Three quarks of masses 3, 3 and 15 with linear forces alone

In the 3D continuum (ħ = 1), with no exchange symmetry imposed, H = p₁²/6 + p₂²/6 + p₃²/30 + Σ rᵢⱼ. Bound the lowest energy E at zero total momentum.

Final and intermediate bounds are rounded outwards (lower ones down, upper ones up), with their coefficients rounded in the safe direction. Gaps come from the printed numbers.

1. Sharing the kinetic energy. Each of these momenta is conjugate to its pair's separation, and is squared using p₁ + p₂ + p₃ = 0:
k₁₂ = p₁/2 − p₂/2, k₁₂² = p₁²/2 + p₂²/2 − p₃²/4
k₁₃ = 2p₁/3 − p₃/3, k₁₃² = 2p₁²/3 − 2p₂²/9 + p₃²/3
k₂₃ = 2p₂/3 − p₃/3, k₂₃² = −2p₁²/9 + 2p₂²/3 + p₃²/3
The kinetic energy is at least 0.216k₁₂² + 0.131k₁₃² + 0.131k₂₃², term by term:
p₁²: (1/2)·0.216 + (2/3)·0.131 − (2/9)·0.131 ≤ 1/6
p₂²: (1/2)·0.216 − (2/9)·0.131 + (2/3)·0.131 ≤ 1/6
p₃²: −(1/4)·0.216 + (1/3)·0.131 + (1/3)·0.131 = 1/30

2. The pairs. H is at least the sum of three pair Hamiltonians, each its ak² plus its potential. If φu > 0 and Q = r(h − ε)(φu)/φ ≥ 0, then h ≥ ε, by Barta's inequality. The polynomial u is the series solution of Q = 0, cut off and rounded down.
As 0.216 ≥ 1/4.63, pair 12 is at least h/4.63, with h = −∇² + 4.63r.
ε = 6.31, φ = exp(−3.2r): Q = −ru″ − (2 − 6.4r)u′ + (6.4 − 16.55r + 4.63r²)u.
Then u = 1 + 3.2r + 4.06r² + 2.46r³ gives Q ≥ 0.05r + 0.102r² + 10.59r³ − 21.92r⁴ + 11.38r⁵ ≥ 0, as 21.92² ≤ 4·10.59·11.38.
As 0.131 ≥ 1/7.64, pairs 13 and 23 are each at least h/7.64, with h = −∇² + 7.64r.
ε = 8.82, φ = exp(−3.8r): Q = −ru″ − (2 − 7.6r)u′ + (7.6 − 23.26r + 7.64r²)u.
Then u = 1 + 3.8r + 5.75r² + 4.19r³ gives Q ≥ 0.072r² + 22.66r³ − 53.53r⁴ + 32.01r⁵ ≥ 0, as 53.53² ≤ 4·22.66·32.01.
So E ≥ 6.31/4.63 + 8.82/7.64 + 8.82/7.64 ≥ 3.671.

3. A Gaussian. Take ψ = exp(−(r₁₂² + 2r₁₃² + 2r₂₃²)/2), and read its coefficients as conductances, with Laplacian
L = [3, −1, −2; −1, 3, −2; −2, −2, 4].
With node 3 grounded, its inverse is [3, 1; 1, 3]/8.
The resistances Rᵢⱼ are 4 (12), 3 (13) and 3 (23), over 8. Each component of rᵢⱼ has the variance Rᵢⱼ/2, so ⟨r⟩ = 2√(R/π) and ⟨1/r⟩ = 2/√(πR), while ⟨pᵢ²⟩ = 3Lᵢᵢ/2. The kinetic energy is (3/4)(3/3 + 3/3 + 4/15) = 1.7, and Σ⟨r⟩ = 2(√4 + √3 + √3)/√(8π) ≤ 2.1799.

4. The upper bound. Stretching that state by t gives ⟨H⟩ ≤ 1.7/t² + 2.1799t. At t = 1.16, E ≤ 3.793.

Result: 3.671 ≤ E ≤ 3.793. The gap is 9.7% of the trial state's kinetic energy, 1.7/1.16² ≈ 1.26. Exact pair levels, which guided each ε, would give 3.777, and a basis of Gaussians gives 3.784 (both uncertified).

Second case. With no exchange symmetry imposed, H = p₁²/6 + p₂²/6 + p₃²/30 + Σ (rᵢⱼ − 1/(4rᵢⱼ)).

1. Sharing the kinetic energy.
k₁₂ = p₁/2 − p₂/2, k₁₂² = p₁²/2 + p₂²/2 − p₃²/4
k₁₃ = 0.7p₁ − 0.3p₃, k₁₃² = 0.7p₁² − 0.21p₂² + 0.3p₃²
k₂₃ = 0.7p₂ − 0.3p₃, k₂₃² = −0.21p₁² + 0.7p₂² + 0.3p₃²
The kinetic energy is at least 0.198k₁₂² + 0.138k₁₃² + 0.138k₂₃², term by term:
p₁²: (1/2)·0.198 + 0.7·0.138 − 0.21·0.138 ≤ 1/6
p₂²: (1/2)·0.198 − 0.21·0.138 + 0.7·0.138 ≤ 1/6
p₃²: −(1/4)·0.198 + 0.3·0.138 + 0.3·0.138 ≤ 1/30

2. The pairs.
As 0.198 ≥ 1/5.06, pair 12 is at least h/5.06, with h = −∇² − 1.265/r + 5.06r.
ε = 4.77, φ = exp(−3.6r): Q = −ru″ − (2 − 7.2r)u′ + (5.935 − 17.73r + 5.06r²)u.
Then u = 1 + 2.96r + 3.52r² + 2.01r³ gives Q ≥ 0.015 + 0.0296r + 0.0384r² + 7.913r³ − 17.83r⁴ + 10.17r⁵ ≥ 0, as 17.83² ≤ 4·7.913·10.17.
As 0.138 ≥ 1/7.25, pairs 13 and 23 are each at least h/7.25, with h = −∇² − 1.8125/r + 7.25r.
ε = 5.30, φ = exp(−4.1r): Q = −ru″ − (2 − 8.2r)u′ + (6.3875 − 22.11r + 7.25r²)u.
Then u = 1 + 3.19r + 4.07r² + 2.45r³ gives Q ≥ 0.0075 + 0.004125r + 0.06422r² + 9.059r³ − 24.67r⁴ + 17.76r⁵ ≥ 0, as 24.67² ≤ 4·9.059·17.76.
So E ≥ 4.77/5.06 + 5.30/7.25 + 5.30/7.25 ≥ 2.404.

3. A Gaussian. Take ψ = exp(−(r₁₂² + 2r₁₃² + 2r₂₃²)/2), and read its coefficients as conductances, with Laplacian
L = [3, −1, −2; −1, 3, −2; −2, −2, 4].
With node 3 grounded, its inverse is [3, 1; 1, 3]/8.
The resistances Rᵢⱼ are 4 (12), 3 (13) and 3 (23), over 8. The kinetic energy is (3/4)(3/3 + 3/3 + 4/15) = 1.7, Σ⟨1/r⟩ = 2√(8/π)·(1/√4 + 1/√3 + 1/√3) ≥ 5.2810, and Σ⟨r⟩ = 2(√4 + √3 + √3)/√(8π) ≤ 2.1799.

4. The upper bound. Stretching that state by t gives ⟨H⟩ ≤ 1.7/t² + 2.1799t − 1.3202/t. At t = 1, E ≤ 2.560.

Result: 2.404 ≤ E ≤ 2.560. The gap is 9.2% of the trial state's kinetic energy, 1.7/1² = 1.70. Exact pair levels would give 2.485, and a basis of Gaussians gives 2.507 (both uncertified).